Can He₂H₂⁵⁺ as an evenly spaced chain hold together at any size?

Nuclei 1–4, of charges 1, 2, 2, 1, are fixed on the z axis at 0, a, 2a and 3a. An electron in ℝ³, at distances r₁, …, r₄ from them, has H = −½Δ − 1/r₁ − 2/r₂ − 2/r₃ − 1/r₄ in atomic units. Does its ground energy E(a), plus the nuclear repulsion, ever fall below He⁺'s −2? If the charges are multiplied by t, below which t* does some size fall under the scaled atom's −2t²?

Bounds are rounded outwards (lower ones down, upper ones up), with coefficients of −1/a² rounded up and sizes after "up to" rounded down. The gap comes from the printed bounds.

The point group D∞h makes the sites within {1,4} and {2,3} equivalent. The repulsion is u/a with u = 8/1 + 4/2 + 1/3, which with exact distances is between 10.3 and 10.4. So He₂H₂⁵⁺ can be bound only where B = a(−2 − E) exceeds u.

Large a. For any vector field F, ‖∇ψ + Fψ‖² ≥ 0 shows that E is above the least value of W = potential + ½div F − ½F². Take F radial, of size Z(1 − r²/(0.5a)²), within 0.5a of each nucleus Z, and zero elsewhere. There the other charges Z′, at distances xa, attract by at most Φ/a + Gr/a², with Φ = Σ Z′/x and G = Σ Z′/(x(x − 0.5)). So W ≥ −Z²/2 − Φ/a − Gr/a² + (Z²r²/2 − 2Zr)/(0.5a)². Minimizing over r leaves −Z²/2 − Φ/a − (2 + 0.25G/Z)²/(0.5a²). Outside, W is harmonic, and it jumps up on leaving a sphere, so it is no lower. With exact distances and Φ and G rounded up, E is above the least of these:
site 1: Φ = 2/1 + 2/2 + 1/3 ≈ 3.34 and G = 2/(1×0.5) + 2/(2×1.5) + 1/(3×2.5) ≈ 4.8, giving −0.5 − 3.34/a − 20.5/a²;
site 2: Φ = 3/1 + 1/2 ≈ 3.5 and G = 3/(1×0.5) + 1/(2×1.5) ≈ 6.34, giving −2 − 3.5/a − 15.6/a².

Small a. E rises with a (Lieb–Simon) from the united atom's −18, so B ≤ u up to a = 10.3/16 ≥ 0.64. Birman–Schwinger floors carry that on. They keep 2 shells of Sturmians a site, and overstate the attraction by giving all later shells the next one's strength, 1/3:
E(0.64) ≥ −7.86 covers a ≤ 10.3/5.86, so up to 1.7.
E(1.7) ≥ −5.69 covers a ≤ 10.3/3.69, so up to 2.7.
From 2.7 on, the large-a formula gives B ≤ 9.3 ≤ 10.3. So no size of this He₂H₂⁵⁺ is bound. With 1 shell the steps only get to 1.7. It takes 2 steps with 2 shells (20 ms) and 2 steps with 3 shells (20 ms).

Charges times t, at size a/t, have t² times the energy and t³ times the repulsion, so t* = sup B/u. (Below it the cluster beats one atom and bare nuclei, though it may still break up in other ways.) The floors below use 20 shells, or where starred Neumann bracketing with a sphere around each nucleus. Between rows E rises, and a²E lies above its chord, being a minimum of functions linear in a. That gives a ceiling on B throughout the stretch from the row before. The last column, from Gaussians, is uncertified.
a | E ≥ | B ≤ | B ≤, throughout | B ≈
0.25 | −11.66 | 2.42 | 2.92 | 2.41
0.5 | −8.531 | 3.27 | 3.27 | 3.27
0.75 | −6.871 | 3.66 | 3.66 | 3.65
1 | −5.833 | 3.84 | 3.84 | 3.83
1.25 | −5.122 | 3.91 | 3.91 | 3.90
1.5 | −4.605 | 3.91 | 3.93 | 3.90
2 | −3.916 | 3.84 | 3.95 | 3.82
2.5 | −3.493 | 3.74 | 3.85 | 3.71
3 | −3.221 | 3.67 | 3.75 | 3.62
4 | −2.907 | 3.63 | 3.79 | 3.53
5 | −2.738 | 3.69 | 3.78 | 3.51
6 | −2.633 | 3.80 | 3.85 | 3.50
7.5 | −2.537 | 4.03 | 4.11 | 3.50
10 | −2.458 | 4.58 | 4.74 | 3.50
12.5 | −2.370* | 4.63 | 4.89 | 3.50
Beyond 12.5, the large-a formula gives B ≤ 4.75. At a = 1.5 a Sturmian trial function has E ≤ −4.596, so B reaches 3.89. The ceiling 4.89 comes from 10 ≤ a ≤ 12.5, where B is really about 3.50, so most of the slack there is in the floors. So 3.89/10.4 ≤ t* ≤ 4.89/10.3, or t* is in [0.374, 0.475], a gap of 27% of the lower end.